A relativistic kinetic energy with a quartic potential in two dimensions

(a) A particle in two dimensions has H = √(p² + M²) + V with M = 1/2 and V = 9r⁴ + 9r² − r/4 (ħ = c = 1). Enclose its lowest energy E₀.
(b) As in (a), with V = 9r⁴ + 9r² − r/2.
(c) As in (a), with V = 9r⁴ + 9r² − r.

Bounds are rounded outwards (lower ones down, upper ones up). Gaps and percentages come from the rounded numbers as printed.

(a) As e^(−t|p|) preserves positivity, Barta's |p| ≥ (|p|φ)/φ holds for φ > 0. On the Poisson kernel b(b² + r²)^(−3/2), and on its integral over b, |p| acts as −∂/∂b. By Cauchy–Schwarz, √(p² + M²) ≥ k|p| + M√(1 − k²) for 0 ≤ k ≤ 1.

φ = (1/9 + r²)^(−1/2) gives |p| ≥ (1/3)/(1/9 + r²). With k = 24/25 and U = V + (24/25)((1/3)/(1/9 + r²)),
  (9r² + 1)(U − 9/4) = 81r⁶ + 90r⁴ − 9r³/4 − 45r²/4 − r/4 + 63/100 = (r − 3/10)²(81r⁴ + 243r³/5 + 2425r²/27 + 395r/9 + 7) + 59549r⁴/2700 + 422r³/125 ≥ 0
so E₀ ≥ 9/4 + 7/50 = 239/100 = 2.39.

φ = (49/144 + r²)^(−3/2) gives |p| ≥ (7/6 − 12r²/7)/(49/144 + r²). With k = 24/25 and U = V + (24/25)((7/6 − 12r²/7)/(49/144 + r²)),
  (144r² + 49)(U − 76/25) = 1296r⁶ + 1737r⁴ − 36r³ − 8181r²/35 − 49r/4 + 308/25 = r(r − 1/4)²(1296r³ + 648r² + 1980r + 1827/2) + (3474/35)(r − 7/20)² + 109r/800 + 161/1000 ≥ 0
so E₀ ≥ 76/25 + 7/50 = 159/50 = 3.18.

Upper bound. The state ψ = e^(−a²r²/2) has ⟨H⟩ ≤ √(a² + 1/4) + 18/a⁴ + 9/a² − √π/(8a), by concavity of the root. That is least near a = 2.96, and a = 3 gives E₀ ≤ √37/2 + 2/9 + 1 − √π/24 < 4.19.

So 3.18 ≤ E₀ ≤ 4.19, a gap of 30% of the height above M + min V (3.37). Numerically (uncertified) E₀ ≈ 3.868. On the same scale the lower bounds 2.39 and 3.18 miss it by 44% and 20%, and the upper by 9.6%.

(b) φ = (9/64 + r²)^(−1/2) gives |p| ≥ (3/8)/(9/64 + r²). With k = 24/25 and U = V + (24/25)((3/8)/(9/64 + r²)),
  (64r² + 9)(U − 11/5) = 576r⁶ + 657r⁴ − 32r³ − 299r²/5 − 9r/2 + 81/25 = (r − 1/4)²(576r⁴ + 288r³ + 765r² + 665r/2 + 1296/25) + 2719r²/400 + 511r/800 ≥ 0
so E₀ ≥ 11/5 + 7/50 = 117/50 = 2.34.

φ = (9/25 + r²)^(−3/2) gives |p| ≥ (6/5 − 5r²/3)/(9/25 + r²). With k = 24/25 and U = V + (24/25)((6/5 − 5r²/3)/(9/25 + r²)),
  (25r² + 9)(U − 29/10) = 225r⁶ + 306r⁴ − 25r³/2 − 63r²/2 − 9r/2 + 27/10 = (r − 3/10)²(225r⁴ + 135r³ + 950r²/3 + 150r + 30) + 601r⁴/12 + 307r³/20 ≥ 0
so E₀ ≥ 29/10 + 7/50 = 76/25 = 3.04.

Upper bound. The state ψ = e^(−a²r²/2) has ⟨H⟩ ≤ √(a² + 1/4) + 18/a⁴ + 9/a² − √π/(4a), by concavity of the root. That is least near a = 2.94, and a = 3 gives E₀ ≤ √37/2 + 2/9 + 1 − √π/12 < 4.12.

So 3.04 ≤ E₀ ≤ 4.12, a gap of 33% of the height above M + min V (3.30). Numerically (uncertified) E₀ ≈ 3.796. On the same scale the lower bounds 2.34 and 3.04 miss it by 44% and 23%, and the upper by 9.8%.

(c) φ = (1/9 + r²)^(−1/2) gives |p| ≥ (1/3)/(1/9 + r²). With k = 24/25 and U = V + (24/25)((1/3)/(1/9 + r²)),
  (9r² + 1)(U − 41/20) = 81r⁶ + 90r⁴ − 9r³ − 189r²/20 − r + 83/100 = (r − 1/3)²(81r⁴ + 54r³ + 117r² + 63r + 27/40) + (151/8)(r − 1/5)² ≥ 0
so E₀ ≥ 41/20 + 7/50 = 219/100 = 2.19.

φ = (9/25 + r²)^(−3/2) gives |p| ≥ (6/5 − 5r²/3)/(9/25 + r²). With k = 24/25 and U = V + (24/25)((6/5 − 5r²/3)/(9/25 + r²)),
  (25r² + 9)(U − 14/5) = 225r⁶ + 306r⁴ − 25r³ − 29r² − 9r + 18/5 = (r − 3/10)²(225r⁴ + 135r³ + 3100r²/9 + 500r/3 + 40) + 803r⁴/36 + 57r³/20 ≥ 0
so E₀ ≥ 14/5 + 7/50 = 147/50 = 2.94.

Upper bound. The state ψ = e^(−a²r²/2) has ⟨H⟩ ≤ √(a² + 1/4) + 18/a⁴ + 9/a² − √π/(2a), by concavity of the root. That is least near a = 2.90, and a = 3 gives E₀ ≤ √37/2 + 2/9 + 1 − √π/6 < 3.97.

So 2.94 ≤ E₀ ≤ 3.97, a gap of 32% of the height above M + min V (3.18). Numerically (uncertified) E₀ ≈ 3.649. On the same scale the lower bounds 2.19 and 2.94 miss it by 46% and 22%, and the upper by 10%.